BeC⁸⁺ at a bond length of 0.12: a two-sided bound from Temple's inequality, with a James–Coolidge function

Electrons 1 and 2 move around two fixed nuclei on the z axis: A, of charge 6, at z = −0.06, and B, of charge 4, at z = 0.06. Electron 1's distances from them are a₁ and b₁, electron 2's are a₂ and b₂, u is the distance between the electrons, and ∇ acts on the coordinates of both. E is the ground-state energy. In atomic units, without the constant Coulomb energy between A and B,
  H = −∇²/2 + V, with V = −6/a₁ − 6/a₂ − 4/b₁ − 4/b₂ + 1/u.
The task is to bound E from both sides, without a basis set. Proved bounds are rounded outwards at each step, starting from unrounded values, and the window comes from the printed bounds.

Use the prolate spheroidal coordinates λ₁ = (a₁ + b₁)/0.12 and μ₁ = (a₁ − b₁)/0.12, let p₁ = λ₁² − μ₁², and likewise for electron 2, so that V = 1/u − 500λ₁/(3p₁) − 500λ₂/(3p₂) + 100μ₁/(3p₁) + 100μ₂/(3p₂). The ground state is unique and positive, so it is a function of λ₁, μ₁, λ₂, μ₂ and u that is symmetric in 1 and 2. With Δ = ∇²,
  |∇λ₁|² = 2500(λ₁² − 1)/(9p₁), |∇μ₁|² = 2500(1 − μ₁²)/(9p₁), |∇u|² = 2, Δλ₁ = 5000λ₁/(9p₁), Δμ₁ = −5000μ₁/(9p₁), Δu = 4/u,
  ∇λ₁·∇u = (λ₁(p₁ − λ₂² − μ₂² + 2500u²/9) + 2λ₂μ₁μ₂)/(2up₁),
  ∇μ₁·∇u = −(μ₁(−p₁ − λ₂² − μ₂² + 2500u²/9) + 2λ₁λ₂μ₂)/(2up₁),
and likewise with 1 and 2 exchanged. The other products of gradients are 0.

Let E₁ be the next level among states of this form. On these states (H − E)(H − E₁) ≥ 0, as no level lies between. For a trial state with mean ⟨H⟩ < E₁ and variance σ² = ⟨H²⟩ − ⟨H⟩², that gives
  ⟨H⟩ − σ²/(E₁ − ⟨H⟩) ≤ E ≤ ⟨H⟩ (Temple's inequality).
E₁ may be replaced by a proved lower bound that is still above ⟨H⟩, but not by a variational estimate, which is too high. So first bound E₁ from below.

Leaving out the repulsion can only lower each level, and leaves sums of two orbital energies. The two orbitals have opposite angular momenta about the axis, and a larger angular momentum costs more. The lowest such state of this form is 1σ², and every other is at least as high as 1σ2σ or 1π².

To bound the orbital energies from below, let T = (k² − ∇²)/2 for one electron, and let −U be its attraction to the nuclei. By the Birman–Schwinger principle, it has as many levels below −k²/2 as kT⁻¹U has eigenvalues above k. For one nucleus of charge Z, that operator's eigenvalues are Z/n, and its eigenfunctions are the Sturmians of shell n, which are hydrogen-like orbitals that all have the exponent k. Keep the shells n ≤ N on each nucleus, and raise its other eigenvalues to Z/(N + 1). The result is the constant 10/(N + 1) plus an operator of finite rank, whose eigenvalues come from the Sturmians' overlaps, such as (1 + kR) exp(−kR) for two 1s Sturmians a distance R apart. Solving for k, separately for each parity in x and y, gives these lower bounds:
  orbital | N = 1 | N = 2 | N = 3
  1σ | −43.00 | −42.39 | −42.24
  2σ | −14.17 | −13.21 | −13.13
  1π | −12.51 | −12.29 | −12.26
Those for N = 3 were verified in interval arithmetic. They give −55.37 for 1σ2σ and −24.52 for 1π², which proves E₁ ≥ −55.37.

Now take ψ = P exp(−S), with P a polynomial and S = α(λ₁ + λ₂) + β(μ₁ + μ₂). Then
  Hψ = (WP + ∇S·∇P − ΔP/2) exp(−S), with W = V + ΔS/2 − |∇S|²/2.
If every term of P has a factor 1 + u/2 or u², the pole 1/u cancels. The variance is the mean square of Hψ/ψ − ⟨H⟩, the deviation of the local energy. The tables of regions show where that is large, but do not steer the search. Each round screens the unused terms in a fixed list of 46, with rough integrals and exponents. It shortlists the three that look best and, at random, up to three that look poorer, optimizes these more accurately, and keeps whichever gives the least σ². From round 4 on, it also keeps the runner-up, not counting near-ties, if that cuts σ² by a further 12% or so. For each state that is kept, P is optimized again after S is rounded. These rounds are only computed, and the last state is then treated rigorously.

Start with S = 0.53(λ₁ + λ₂) + 0.13(μ₁ + μ₂) and P = 1 + u/2.
Then ⟨H⟩ ≈ −79.04 and σ² ≈ 47. Temple's correction is about 47/24 ≈ 2.0.

Round 1. Of five regions, which may overlap, these have the largest shares of the variance:
  region | probability | share of σ² | mean deviation there
  u < 0.2 | 33% | 56% | −1
  an electron within 0.05 of a nucleus | 12% | 61% | −4
  μ₁μ₂ > 0.4 | 10% | 23% | −7
With the parameters that minimize σ² for each shortlisted term:
  term | its coefficient | ⟨H⟩ | σ²
  (1 + u/2)(λ₁μ₂ + λ₂μ₁) | no gain (meaning under about 1%)
  (1 + u/2)(λ₁μ₂² + λ₂μ₁²) | 0.011 | −79.09 | 14.5
  (1 + u/2)(μ₁² + μ₂²) | 0.046 | −79.09 | 4.85
  λ₁λ₂u² | no gain
  (1 + u/2)(λ₁μ₁² + λ₂μ₂²) | 0.034 | −79.05 | 14.2
Keep (1 + u/2)(μ₁² + μ₂²). Rounded, S = 0.52(λ₁ + λ₂) + 0.12(μ₁ + μ₂) and P = (1 + u/2)(1 + 0.046(μ₁² + μ₂²)).
Then ⟨H⟩ ≈ −79.09 and σ² ≈ 4.9. Temple's correction is about 4.9/24 ≈ 0.20.

Round 2. Of five regions, which may overlap, these have the largest shares of the variance:
  region | probability | share of σ² | mean deviation there
  u < 0.2 | 32% | 51% | −1.7
  an electron within 0.05 of a nucleus | 12% | 23% | 0.4
  an electron over 0.3 from both nuclei | 20% | 23% | 1.2
With the parameters that minimize σ² for each shortlisted term:
  term | its coefficient | ⟨H⟩ | σ²
  (1 + u/2)(λ₁μ₂² + λ₂μ₁²) | no gain
  u³ | −0.62 | −79.12 | 3.15
  u³(λ₁μ₂ + λ₂μ₁) | no gain
  u²(λ₁ + λ₂) | −0.039 | −79.12 | 3.04
  u² | −0.55 | −79.13 | 1.57
Keep u². Rounded, S = 0.513(λ₁ + λ₂) + 0.123(μ₁ + μ₂) and P = (1 + u/2)(1 + 0.048(μ₁² + μ₂²)) − 0.5u².
Then ⟨H⟩ ≈ −79.13 and σ² ≈ 1.6. Temple's correction is about 1.6/24 ≈ 0.067.

Round 3. Of five regions, which may overlap, these have the largest shares of the variance:
  region | probability | share of σ² | mean deviation there
  u < 0.2 | 33% | 51% | −0.6
  an electron within 0.05 of a nucleus | 12% | 35% | 0.1
  an electron over 0.3 from both nuclei | 19% | 23% | 0.4
With the parameters that minimize σ² for each shortlisted term:
  term | its coefficient | ⟨H⟩ | σ²
  u⁴ | 0.29 | −79.13 | 1.42
  u³ | 0.39 | −79.13 | 1.36
  (1 + u/2)(λ₁² + λ₂²) | −0.00082 | −79.13 | 1.42
  u³(μ₁²μ₂ + μ₁μ₂²) | no gain
Keep u³. Rounded, S = 0.513(λ₁ + λ₂) + 0.123(μ₁ + μ₂) and P = (1 + u/2)(1 + 0.047(μ₁² + μ₂²)) − 0.8u² + 0.4u³.
Then ⟨H⟩ ≈ −79.13 and σ² ≈ 1.4. Temple's correction is about 1.4/24 ≈ 0.058.

Round 4. Of five regions, which may overlap, these have the largest shares of the variance:
  region | probability | share of σ² | mean deviation there
  u < 0.2 | 33% | 46% | within ±0.05
  an electron within 0.05 of a nucleus | 12% | 38% | 0.3
  an electron over 0.3 from both nuclei | 19% | 24% | 0.2
With the parameters that minimize σ² for each shortlisted term:
  term | its coefficient | ⟨H⟩ | σ²
  (1 + u/2)(λ₁μ₁ + λ₂μ₂) | no gain
  (1 + u/2)(λ₁³ + λ₂³) | −0.000060 | −79.14 | 1.27
  u²(λ₁ + λ₂) | −0.017 | −79.13 | 1.33
  (1 + u/2)(λ₁²λ₂ + λ₁λ₂²) | −0.00010 | −79.14 | 1.17
  (1 + u/2)(λ₁² + λ₂²) | −0.0012 | −79.14 | 1.05
Keep (1 + u/2)(λ₁² + λ₂²). Rounded, S = 0.509(λ₁ + λ₂) + 0.123(μ₁ + μ₂) and P = (1 + u/2)(1 + 0.047(μ₁² + μ₂²) − 0.0012(λ₁² + λ₂²)) − 0.7u² + 0.5u³.
Then ⟨H⟩ ≈ −79.14 and σ² ≈ 1.1. Temple's correction is about 1.1/24 ≈ 0.046.

Round 5. Of five regions, which may overlap, these have the largest shares of the variance:
  region | probability | share of σ² | mean deviation there
  u < 0.2 | 33% | 45% | −0.1
  an electron within 0.05 of a nucleus | 12% | 40% | 0.1
  an electron over 0.3 from both nuclei | 18% | 28% | −0.3
With the parameters that minimize σ² for each shortlisted term:
  term | its coefficient | ⟨H⟩ | σ²
  (1 + u/2)(λ₁³ + λ₂³) | 0.00021 | −79.138 | 0.811
  u²(μ₁ + μ₂) | no gain
  u²(μ₁² + μ₂²) | −0.042 | −79.135 | 0.932
  u²(λ₁μ₂² + λ₂μ₁²) | −0.0046 | −79.136 | 0.946
  u³(λ₁μ₁ + λ₂μ₂) | no gain
  u⁴ | −0.35 | −79.136 | 1.02
The table's best two together give σ² ≈ 0.665.
Keep (1 + u/2)(λ₁³ + λ₂³) and u²(μ₁² + μ₂²). Rounded, S = 0.502(λ₁ + λ₂) + 0.123(μ₁ + μ₂) and P = (1 + u/2)(1 + 0.049(μ₁² + μ₂²) − 0.0036(λ₁² + λ₂²) + 0.0002(λ₁³ + λ₂³)) − 0.65u² + 0.5u³ − 0.05u²(μ₁² + μ₂²).
Then ⟨H⟩ ≈ −79.137 and σ² ≈ 0.69. Temple's correction is about 0.69/24 ≈ 0.029.

Round 6. With the parameters that minimize σ² for each shortlisted term:
  term | its coefficient | ⟨H⟩ | σ²
  u²(λ₁² + λ₂²) | −0.0026 | −79.139 | 0.605
  (1 + u/2)(λ₁μ₁μ₂ + λ₂μ₁μ₂) | no gain
  u⁴ | −0.63 | −79.138 | 0.583
  λ₁λ₂u² | no gain
One more, within 2% of the best, is left out of the table.
Keep u⁴. Rounded, S = 0.501(λ₁ + λ₂) + 0.123(μ₁ + μ₂) and P = (1 + u/2)(1 + 0.049(μ₁² + μ₂²) − 0.0039(λ₁² + λ₂²) + 0.00025(λ₁³ + λ₂³)) − 0.8u² + 1.1u³ − 0.05u²(μ₁² + μ₂²) − 0.6u⁴.
Then ⟨H⟩ ≈ −79.138 and σ² ≈ 0.59. Temple's correction is about 0.59/24 ≈ 0.025.

Round 7. Of five regions, which may overlap, these have the largest shares of the variance:
  region | probability | share of σ² | mean deviation there
  u < 0.2 | 33% | 45% | 0.1
  an electron within 0.05 of a nucleus | 12% | 36% | −0.1
  an electron over 0.3 from both nuclei | 18% | 27% | −0.4
With the parameters that minimize σ² for each shortlisted term:
  term | its coefficient | ⟨H⟩ | σ²
  u²(μ₁ + μ₂) | no gain
  u²(μ₁³ + μ₂³) | 0.013 | −79.138 | 0.559
  (1 + u/2)(λ₁²λ₂ + λ₁λ₂²) | −0.000035 | −79.139 | 0.561
  (1 + u/2)(λ₁²μ₁ + λ₂²μ₂) | no gain
  (1 + u/2)(μ₁³ + μ₂³) | 0.0017 | −79.138 | 0.513
Keep (1 + u/2)(μ₁³ + μ₂³). Rounded, S = 0.501(λ₁ + λ₂) + 0.125(μ₁ + μ₂) and P = (1 + u/2)(1 + 0.049(μ₁² + μ₂²) − 0.0039(λ₁² + λ₂²) + 0.00025(λ₁³ + λ₂³) + 0.002(μ₁³ + μ₂³)) − 0.8u² + 1.1u³ − 0.05u²(μ₁² + μ₂²) − 0.6u⁴.
Then ⟨H⟩ ≈ −79.138 and σ² ≈ 0.52. Temple's correction is about 0.52/24 ≈ 0.022.

Round 8. With the parameters that minimize σ² for each shortlisted term:
  term | its coefficient | ⟨H⟩ | σ²
  u³(μ₁² + μ₂²) | 0.064 | −79.138 | 0.502
  u²(λ₁ + λ₂) | no gain
  u²(λ₁μ₂ + λ₂μ₁) | no gain
  (1 + u/2)(λ₁²λ₂ + λ₁λ₂²) | −0.000035 | −79.139 | 0.490
  λ₁λ₂u² | no gain
One more, within 2% of the best, is left out of the table.
Keep (1 + u/2)(λ₁²λ₂ + λ₁λ₂²). Rounded, S = 0.501(λ₁ + λ₂) + 0.126(μ₁ + μ₂) and P = (1 + u/2)(1 + 0.049(μ₁² + μ₂²) − 0.0036(λ₁² + λ₂²) + 0.00023(λ₁³ + λ₂³) + 0.002(μ₁³ + μ₂³) − 0.00004(λ₁²λ₂ + λ₁λ₂²)) − 0.85u² + 1.2u³ − 0.05u²(μ₁² + μ₂²) − 0.6u⁴.
Then ⟨H⟩ ≈ −79.139 and σ² ≈ 0.50. Temple's correction is about 0.50/24 ≈ 0.021.

Round 9. Of five regions, which may overlap, these have the largest shares of the variance:
  region | probability | share of σ² | mean deviation there
  u < 0.2 | 33% | 46% | 0.1
  an electron within 0.05 of a nucleus | 12% | 34% | within ±0.05
  an electron over 0.3 from both nuclei | 18% | 30% | −0.3
With the parameters that minimize σ² for each shortlisted term:
  term | its coefficient | ⟨H⟩ | σ²
  u²(λ₁²μ₂ + λ₂²μ₁) | no gain
  λ₁λ₂u² | 0.0052 | −79.139 | 0.420
  u²(λ₁μ₁² + λ₂μ₂²) | 0.0052 | −79.139 | 0.485
  u³(λ₁ + λ₂) | 0.032 | −79.139 | 0.470
  u²(λ₁ + λ₂) | 0.028 | −79.139 | 0.445
Keep λ₁λ₂u². Rounded, S = 0.5(λ₁ + λ₂) + 0.125(μ₁ + μ₂) and P = (1 + u/2)(1 + 0.05(μ₁² + μ₂²) − 0.0034(λ₁² + λ₂²) + 0.00023(λ₁³ + λ₂³) + 0.002(μ₁³ + μ₂³) − 0.00012(λ₁²λ₂ + λ₁λ₂²)) − 0.91u² + 1.3u³ − 0.05u²(μ₁² + μ₂²) − 0.9u⁴ + 0.005λ₁λ₂u².
Then ⟨H⟩ ≈ −79.139 and σ² ≈ 0.43. Temple's correction is about 0.43/24 ≈ 0.018.

Round 10. With the parameters that minimize σ² for each shortlisted term:
  term | its coefficient | ⟨H⟩ | σ²
  (1 + u/2)(λ₁μ₁μ₂ + λ₂μ₁μ₂) | −0.00059 | −79.140 | 0.399
  u³(μ₁³ + μ₂³) | no gain
  u³(λ₁ + λ₂) | −0.097 | −79.140 | 0.381
  u²(λ₁² + λ₂²) | −0.0026 | −79.140 | 0.393
Keep u³(λ₁ + λ₂). Rounded, S = 0.499(λ₁ + λ₂) + 0.125(μ₁ + μ₂) and P = (1 + u/2)(1 + 0.049(μ₁² + μ₂²) − 0.004(λ₁² + λ₂²) + 0.00031(λ₁³ + λ₂³) + 0.0018(μ₁³ + μ₂³) − 0.00015(λ₁²λ₂ + λ₁λ₂²)) − 0.92u² + 1.4u³ − 0.05u²(μ₁² + μ₂²) + 0.2u⁴ + 0.013λ₁λ₂u² − 0.1u³(λ₁ + λ₂).
Then ⟨H⟩ ≈ −79.139 and σ² ≈ 0.40. Temple's correction is about 0.40/24 ≈ 0.017.
One more round still finds a gain, but only 10 rounds were planned, so stop here.

For the last state kept, Neumann's expansion of 1/u reduces the integrals to one dimension, where they were enclosed in interval arithmetic. One term of (Hψ)² has a factor 1/u², which that expansion can't treat. It is the square of a vector's component along the line between the electrons, and where they are close it was bounded by the whole vector's square, which adds a little to the variance. The result is ⟨H⟩ ≈ −79.13915 and σ² ≤ 0.402. Temple's correction is at most 0.402/23.7 ≤ 0.0170, which proves −79.1562 ≤ E ≤ −79.1391, a window of 0.017.